Positive kernels for the spin-½ chain with Ising couplings (1/2)^(r − 1) and a transverse field

Each site n ∈ ℤ has a spin Sₙ of length ½ (ħ = 1), and

H = Σₙ Σᵣ J(r) SˣₙSˣₙ₊ᵣ + Σₙ [−0.75 Sᶻₙ],

with J(r) = (1/2)^(r − 1) for every r ≥ 1. Bound the ground-state energy per site, e, with no cut-off on the range.

Bounds are rounded outwards (lower ones down, upper ones up), and each term of a lower bound, such as the self-energy, is rounded down. Gaps and percentages come from the printed numbers.

For a block of ℓ adjacent spins with total spin T, let Q(ℓ) = (Tˣ)² ≥ 0. Summed over positions, it holds each pair at distance r < ℓ with weight 2(ℓ − r), and each (Sˣₙ)² with weight ℓ. Since J = 1, 1/2, 1/4, 1/8, 1/16, 1/32, … is convex, the numbers a(ℓ) = [J(ℓ − 1) − 2J(ℓ) + J(ℓ + 1)]/2 are positive: a(4) = 1/32, a(5) = 1/64, a(6) = 1/128, a(7) = 1/256, …. Per site, the sum of a(ℓ)Q(ℓ) over ℓ ≥ 4 is ½G(0) (Sˣₙ)² + Σᵣ G(r) SˣₙSˣₙ₊ᵣ, where G equals J for r ≥ 3 and continues inwards along a straight line, G(2) = 3/8, G(1) = 1/2 and G(0) = 5/8. G is called a positive kernel because this operator is nonnegative. Odd blocks have half-integer spin and Q ≥ 1/4, so it is even at least (1/4)[a(5) + a(7) + …] ≥ 0.0052.

Taking that operator out of H leaves J − G = 1/2 at r = 1 and 1/8 at r = 2, the short-range terms, and the self-energy −(5/16) (Sˣₙ)² = −5/64. Apart from that constant, this is the sum of the translates of

K = (1/4) (Sˣ₁Sˣ₂ + Sˣ₂Sˣ₃) + (1/8) Sˣ₁Sˣ₃ − (1/4) (Sᶻ₁ + Sᶻ₂ + Sᶻ₃),

and so at least K's lowest level per site. The sectors of K begin at −0.3899 for even parity of the number of steps down from all spins up and −0.201 for odd. So e ≥ −0.3899 − 0.0782 + 0.0052 = −0.4629.

A matrix-product state of bond dimension 24, with blocks of over 49 spins bounded piecewise by Cauchy–Schwarz, gives e ≤ −0.4107. It has ⟨Q(4)⟩ = 0.63, ⟨Q(5)⟩ = 0.75, ⟨Q(6)⟩ = 0.87, ⟨Q(7)⟩ = 0.99 and ⟨Q(12)⟩ = 1.59. Its Σ a(ℓ)[⟨Q(ℓ)⟩ − min Q(ℓ)] over 4 ≤ ℓ ≤ 49 is 0.042, which is 80% of the gap from −0.4107 down to −0.4629.

Using only blocks with ℓ ≥ 6 gives G(0), …, G(4) ≈ 0.2188, 0.1875, 0.15625, 0.1250, 0.0938, so J − G ≈ 0.8125, 0.3438, 0.1250, 0.0312. Sharing each remaining term unevenly among its copies on five spins gives

K = 0.11 Sˣ₁Sˣ₂ + 0.29625 Sˣ₂Sˣ₃ + 0.29625 Sˣ₃Sˣ₄ + 0.11 Sˣ₄Sˣ₅ + 0.11 Sˣ₁Sˣ₃ + 0.1238 Sˣ₂Sˣ₄ + 0.11 Sˣ₃Sˣ₅ + 0.0625 Sˣ₁Sˣ₄ + 0.0625 Sˣ₂Sˣ₅ + 0.0312 Sˣ₁Sˣ₅ − 0.01 Sᶻ₁ − 0.16 Sᶻ₂ − 0.41 Sᶻ₃ − 0.16 Sᶻ₄ − 0.01 Sᶻ₅.

The sectors of K begin at −0.40114 for even parity and −0.393 for odd. So e ≥ −0.4012 − 0.0274 (self-energy) + 0.0013 (odd blocks) − 0.0001 (rounding of the couplings) = −0.4274.

Below, couplings that fit in a cluster are bounded by minimizing over density matrices with equal left and right marginals. The longer ones are each set to their least value, −0.25 J(r), or absorbed in a kernel that equals J at those distances. It is the straight line, or an optimized one that may hold any squares of weighted sums of 25 adjacent spins and reweight the odd blocks. A gap is the distance to −0.4107 as a fraction of |e| ≈ 0.4107.

spins | ΣJ beyond the cluster | bond by bond | gap | straight line | gap | optimized | gap | its time
3 | 0.50 | −0.559 | 36% | −0.462 | 12% | −0.451 | 9.8% | 0.1 s
4 | 0.25 | −0.487 | 19% | −0.438 | 6.6% | −0.435 | 5.9% | 0.1 s
5 | 0.13 | −0.450 | 9.6% | −0.4272 | 4.0% | −0.424 | 3.2% | 0.1 s
6 | 0.063 | −0.431 | 4.9% | −0.4193 | 2.1% | −0.4178 | 1.7% | 0.2 s
7 | 0.031 | −0.4207 | 2.4% | −0.4158 | 1.2% | −0.4145 | 0.93% | 1 s

Altogether −0.4145 ≤ e ≤ −0.4107. The lower bound comes from the table's optimized entry for seven spins, by a separate certificate that is not printed. On seven spins the optimized kernel leaves a gap of 0.0038, 2.6 times smaller than the 0.0100 from bounding far bonds one by one. The kernels there, and the uncertified means of SˣₙSˣₙ₊ᵣ, are:

r | J | straight-line G | optimized G | mean with the optimized G | in the trial state
0 | – | 0.070 | 0.042 | – | –
1 | 1.0 | 0.063 | 0.033 | −0.055 | −0.057
2 | 0.50 | 0.055 | 0.024 | −0.005 | −0.005
3 | 0.25 | 0.047 | 0.018 | −0.003 | −0.002
4 | 0.13 | 0.039 | 0.019 | −0.003 | −0.0005
5 | 0.063 | 0.031 | 0.020 | −0.005 | −0.0002
6 | 0.031 | 0.023 | 0.019 | −0.055 | −0.0001